Free energy of a spin-1/2 Heisenberg cluster on the Grötzsch graph

Quantum spins a, b, c, d, e, f, g, h, i, j, k of size 1/2 have H = ΣJ S·S′ = 2 (a·b + a·d + a·g + a·i + b·c + b·f + b·h + c·e + c·g + c·j + d·e + d·f + d·j + e·h + e·i) + f·k + g·k + h·k + i·k + j·k. With ħ and Boltzmann's constant 1, bound F = −T ln Z at T = 3.

Bounds are rounded outwards (lower ones down, upper ones up), and the gaps between them come from the printed numbers.

There are 2¹¹ = 2048 states. With X = S(S + 1) = 3/4, the means mₙ of Hⁿ over them are m₁ = 0, m₂ = ΣJ²XX′/3 = (15×4×(3/4)² + 5×(3/4)²)/3 = 195/16 and, with no triangles, m₃ = −ΣJ³XX′/6 = −(15×8×(3/4)² + 5×(3/4)²)/6 = −375/32. Exact integer traces give the next ones as 105165/256, −256395/256, 88201935/4096, −682565205/8192.

Adding angular momenta, 2 b·(a + f + h) ≥ −5/2, 2 d·(a + f + j) ≥ −5/2, 2 a·(g + i) ≥ −2, 2 c·(b + g + j) ≥ −5/2, 2 e·(c + d + h + i) ≥ −3 and k·(f + g + h + i + j) ≥ −7/4, so H ≥ −57/4. Parallel spins give the ceiling 35/4.

Z/2048 is the mean over the spectrum of φ(x) = exp(−(1/3)x), whose derivatives alternate in sign. A Gauss, Radau or Lobatto rule replaces the spectrum by a few weighted nodes with the same first K moments. It fixes none, one or both of those two ends as nodes, and the others are the roots of an orthogonal polynomial. By Hermite's remainder it overestimates Z if it has a node at −57/4, and otherwise underestimates it.
K = 2: Radau gives (65/1148) φ(−57/4) + 0.9434 φ(65/76) ≈ 6.544 + 0.709, so F ≥ −28.819.
   Radau gives (245/284) φ(−39/28) + (39/284) φ(35/4) ≈ 1.3724 + 0.0074, so F ≤ −23.839.
K = 3: Lobatto gives 0.02492 φ(−57/4) + 0.8848 φ(−59/120) + 0.09030 φ(35/4) ≈ 2.880 + 1.042 + 0.005, so F ≥ −26.978.
   Gauss, from the roots of 208x² + 200x − 2535, gives 0.4318 φ(−4.005) + 0.5682 φ(3.043) ≈ 1.641 + 0.206, so F ≤ −24.714.
K = 4: Radau, from the roots of 49136x² − 34144x − 529235, gives 0.007007 φ(−57/4) + 0.5336 φ(−2.953) + 0.4594 φ(3.648) ≈ 0.810 + 1.428 + 0.136, so F ≥ −25.468.
   Radau, from the roots of 12112x² + 41632x − 105849, gives 0.2850 φ(−5.138) + 0.6798 φ(1.701) + 0.03522 φ(35/4) ≈ 1.580 + 0.386 + 0.002, so F ≤ −24.904.
K = 5: Lobatto, from the roots of x² + 1.8691x − 9.5102, gives 0.003221 φ(−57/4) + 0.37245 φ(−4.1569) + 0.59868 φ(2.2878) + 0.02565 φ(35/4) ≈ 0.3723 + 1.4888 + 0.2793 + 0.0014, so F ≥ −25.159.
   Gauss, from the roots of x³ + 1.84751x² − 31.9303x − 10.7977, gives 0.14849 φ(−6.5026) + 0.6168 φ(−0.3329) + 0.2347 φ(4.988) ≈ 1.297 + 0.689 + 0.045, so F ≤ −24.999.
K = 6: Radau, from the roots of x³ − 0.43008x² − 30.348x + 13.734, gives 0.0012729 φ(−57/4) + 0.21746 φ(−5.5193) + 0.60983 φ(0.4527) + 0.17144 φ(5.497) ≈ 0.1471 + 1.3689 + 0.5244 + 0.0274, so F ≥ −25.054.
   Radau, from the roots of x³ + 5.5715x² − 19.130x − 43.343, gives 0.0893302 φ(−7.3693) + 0.501076 φ(−1.6875) + 0.395096 φ(3.4853) + 0.0144978 φ(35/4) ≈ 1.042 + 0.879 + 0.124 + 0.001, so F ≤ −25.021.

Twenty traces took 4 s. Gaps are relative to −T ln 2048 − F, which is 2.15 at the last row's midpoint, and K = 11 is skipped.
K | F ≥ | F ≤ | gap
6 | −25.054 | −25.021 | 1.5%
7 | −25.0335 | −25.0269 | 0.31%
8 | −25.0296 | −25.0283 | 0.060%
9 | −25.02872 | −25.02853 | 0.0088%
10 | −25.028607 | −25.028578 | 0.0013%
12 | −25.02858459 | −25.02858412 | 2.2×10⁻⁵%
For the lower bound at K = 6, the bond-by-bond floor −105/4 gives −25.188, and the floor −10.47 from a certified diagonalization gives −25.038.

The susceptibility has χT = tr M²e^(−H/T)/Z, with M = ΣSᶻ. The same rules bound that trace, on the spectrum weighted by M², and it is divided by the opposite bound on Z. The mean of M² over all states is ΣX/3 = 11/4, that of M²H is (2/9)ΣJXX′ = 35/8, and higher powers of H give 2565/64, 4265/32, 1438935/1024, 12219045/2048. With K = 12:
T | F ≥ | F ≤ | χT ≥ | χT ≤
12 | −92.016 | −92.015 | 2.407 | 2.408
6 | −46.809 | −46.808 | 2.107 | 2.108
3 | −25.029 | −25.028 | 1.624 | 1.625
3/2 | −15.528 | −15.526 | 1.023 | 1.025
3/4 | −12.30 | −12.12 | 0.42 | 0.77